Density-matrix bounds for NCN⁺ as the C–N1 bond stretches, (7e, 8o)

The model geometry is linear, with these bond lengths in Å: each C–N 1.23. From there C–N1 is set to r = 1, 1.23, 1.5, 1.8, 2.1, 2.5 and 3.1 Å, the pieces moving rigidly. At each point H is the Coulomb Hamiltonian of 7 electrons in the 8 natural orbitals of a ²B₁ CASSCF/cc-pVDZ solution, with 6 inner orbitals (6 a₁) kept full. This finite model is defined by its integrals in double precision, and its lower bounds say nothing about the continuum.

Orbitals at 1.23 Å (C2v labels; main atomic weights):
1 (a₁): σ(C–N1); N1 2p 58%, C 2p 21%
2 (b₁): π(C–N); C 2p 46%, N1 2p 29%
3 (b₂): π(C–N); C 2p 47%, N1 2p 26%
4 (b₁): nonbonding π; N2 2p 53%, N1 2p 46%
5 (b₂): nonbonding π; N2 2p 50%, N1 2p 47%
6 (b₁): π*(C–N); C 2p 54%, N1 2p 24%
7 (b₂): π*(C–N); C 2p 50%, N1 2p 25%
8 (a₁): σ*(C–N1); C 2s 39%, N1 2p 27%, N1 2s 14%

E(r) is H's lowest doublet eigenvalue, in millihartree (mEh) from −146.204 hartree. The correlation energy will mean its depth below Φ, the high-spin determinant of these orbitals with most weight in that state. How do the lower bounds hold up along this path, and what do they prove about its shape?

Energy bounds are rounded outwards (lower ones down, upper ones up). The gaps and percentages that follow come from the printed numbers.

⟨H⟩ is linear in the one- and two-electron density matrices (the moments), so its minimum under conditions that every state obeys is a lower bound, here certified in interval arithmetic. The minimizing moments are called the optimum. With annihilators a, occupations n = a†a and their total N, ⟨B†B⟩ ≥ 0 for any linear combination B of monomials aa (D), a†a† (Q) or a†a (G). For aaa (T1) or a†aa (T2), the three-electron terms cancel in ⟨B†B + BB†⟩ ≥ 0. With S_z = S = 1/2, the sum rules are ⟨X(N↑ − 4)⟩ = ⟨X(N↓ − 3)⟩ = ⟨XS₊⟩ = 0 for X = 1 or a†a.

Full CI gives the trial state Ψ (²B₁), which is numerically exact, so the gaps below are the lower bounds' own slack.
r | natural occupations | weight of Φ | correlation energy | E ≤
1 Å | 1.99 1.94 1.88 1.02 0.10 0.04 0.02 0.01 | 0.90 | 140 | −49.609
1.23 Å | 1.98 1.90 1.83 1.02 0.15 0.07 0.03 0.02 | 0.85 | 192 | −192.91
1.5 Å | 1.95 1.89 1.73 1.02 0.24 0.09 0.05 0.04 | 0.77 | 219 | −153.57
1.8 Å | 1.91 1.90 1.41 1.00 0.56 0.10 0.09 0.03 | 0.56 | 273 | −94.86
2.1 Å | 1.91 1.83 1.17 1.00 0.81 0.16 0.09 0.03 | 0.40 | 338 | −57.83
2.5 Å | 1.91 1.67 1.06 1.00 0.92 0.32 0.09 0.03 | 0.30 | 419 | −22.87
3.1 Å | 1.90 1.27 1.01 1.00 0.96 0.73 0.10 0.03 | 0.14 | 695 | 0.3
At 1.8 Å, 2.1 Å, 2.5 Å and 3.1 Å, Φ is a poor reference. It may lie well above the Hartree–Fock determinant, which would make the relative gaps there look smaller.

Lower bounds, with each gap as a share of the correlation energy:
r | DQ | DQG | DQG+T1 | DQG+T1+T2
1 Å | −748 (499%) | −70.8 (15%) | −60.16 (7.5%) | −50.799 (0.85%)
1.23 Å | −1167 (507%) | −228.3 (18%) | −211.04 (9.4%) | −196.31 (1.8%)
1.5 Å | −1529 (628%) | −201.2 (22%) | −179.0 (12%) | −160.98 (3.4%)
1.8 Å | −1799 (624%) | −147.4 (19%) | −125.5 (11%) | −105.23 (3.8%)
2.1 Å | −1947 (559%) | −109.0 (15%) | −90.9 (9.8%) | −68.28 (3.1%)
2.5 Å | −2114 (499%) | −78.4 (13%) | −62.5 (9.5%) | −40.22 (4.1%)
3.1 Å | −2300 (331%) | −65.0 (9.4%) | −49.3 (7.1%) | −33.6 (4.9%)
mean seconds | 0.7 | 1.1 | 2.0 | 15

Next is the DQG optimum, uncertified. An eigenvalue is the least value of a condition's mean square over B with coefficients of norm 1 (– if above −10⁻⁵). At every point another doublet is so close that the optimum may resemble a mixture of states.
r | DQG gap | largest difference from Ψ's occupations | T1 eigenvalue | T2 eigenvalue | gap closed by T1
1 Å | 21.191 | 0.13 | −0.017 | −0.020 | 50%
1.23 Å | 35.39 | 0.34 | −0.034 | −0.044 | 49%
1.5 Å | 47.63 | 0.38 | −0.035 | −0.039 | 47%
1.8 Å | 52.54 | 0.36 | −0.036 | −0.045 | 42%
2.1 Å | 51.17 | 0.44 | −0.038 | −0.054 | 35%
2.5 Å | 55.53 | 0.45 | −0.047 | −0.079 | 29%
3.1 Å | 65.3 | 0.37 | −0.057 | −0.085 | 24%

At 1.23 Å, Ψ has the leading weights |22210000⟩ 0.846, |22012000⟩ 0.042, |21121000⟩ 0.029 (digits are occupations of that point's natural orbitals, in order). The DQG optimum violates T1, for example on orbitals 2 [π(C–N)], 4 [nonbonding π] and 6 [π*(C–N)]. For B = a₆↑a₄↑a₂↑ (braces are anticommutators), {B†, B} = n₂↑n₄↑n₆↑ + (1−n₂↑)(1−n₄↑)(1−n₆↑) = 1 − n₂↑ − n₄↑ − n₆↑ + n₂↑n₄↑ + n₂↑n₆↑ + n₄↑n₆↑ has the mean 0.001 in Ψ, but −0.032 in that optimum. Alone, this inequality gives E ≥ −226.1, closing 6.2% of the gap.

That optimum also violates T2, for example on orbitals 3 [π(C–N)], 5 [nonbonding π] and 7 [π*(C–N)]. Take B₁ = a†₃↓a₇↑a₅↑ and B₂ = a†₅↓a₇↑a₃↑.
rounded mean of | Ψ | DQG
{B₁†, B₁} = (1−n₃↓)n₅↑n₇↑ + n₃↓(1−n₅↑)(1−n₇↑) = n₃↓ − n₃↓n₅↑ − n₃↓n₇↑ + n₅↑n₇↑ | 0.886 | 0.588
{B₂†, B₂} = n₃↑(1−n₅↓)n₇↑ + (1−n₃↑)n₅↓(1−n₇↑) | 0.052 | 0.020
{B₁†, B₂} = −[n₇↑ + (1−n₇↑)]a†₅↑a†₅↓a₃↓a₃↑ = −a†₅↑a†₅↓a₃↓a₃↑ | 0.204 | 0.154
In the last column the cross term's size exceeds the Cauchy–Schwarz limit √(0.588×0.020) = 0.108. For B = B₁ − 3B₂, ⟨B†B + BB†⟩ = 0.588 + 9×0.020 − 6×0.154 = −0.156, against 0.130 in Ψ. Alone, this 2×2 block gives E ≥ −227.7, closing 1.7% of the gap.

At 3.1 Å, where the DQG gap is largest in mEh, Ψ has the leading weights |22111000⟩ 0.196, |21111100⟩ 0.167, |22210000⟩ 0.135. The DQG optimum violates T1, for example on orbitals 1 [π(C–N2)], 4 [N1 2pπ] and 7 [π*(C–N2)]. For B = a₇↑a₄↑a₁↑, {B†, B} = n₁↑n₄↑n₇↑ + (1−n₁↑)(1−n₄↑)(1−n₇↑) = 1 − n₁↑ − n₄↑ − n₇↑ + n₁↑n₄↑ + n₁↑n₇↑ + n₄↑n₇↑ has the mean 0.003 in Ψ, but −0.031 in that optimum. Alone, this inequality gains next to nothing.

That optimum also violates T2, for example on orbitals 3 [π(C–N1)], 4 [N1 2pπ] and 5 [mixed π]. For B = a†₄↑a₅↓a₃↓, {B†, B} = n₃↓(1−n₄↑)n₅↓ + (1−n₃↓)n₄↑(1−n₅↓) = n₄↑ − n₃↓n₄↑ + n₃↓n₅↓ − n₄↑n₅↓ has the mean 0.064 in Ψ, but −0.013 in that optimum. Alone, this inequality gains next to nothing.

One point's lower bound and another's upper bound enclose E(3.1 Å) − E(1.23 Å), which the trial energies put at 193.21.
conditions | at least | at most | width over that
DQG | −65.0 − (−192.91) = 127.91 | 0.3 − (−228.3) = 228.6 | 52%
DQG+T1 | −49.3 − (−192.91) = 143.61 | 0.3 − (−211.04) = 211.34 | 35%
DQG+T1+T2 | −33.6 − (−192.91) = 159.31 | 0.3 − (−196.31) = 196.61 | 19%
DQG+T1 proves that 1.23 Å is the lowest of these points in this orbital space, whereas DQG cannot rule out 1.5 Å.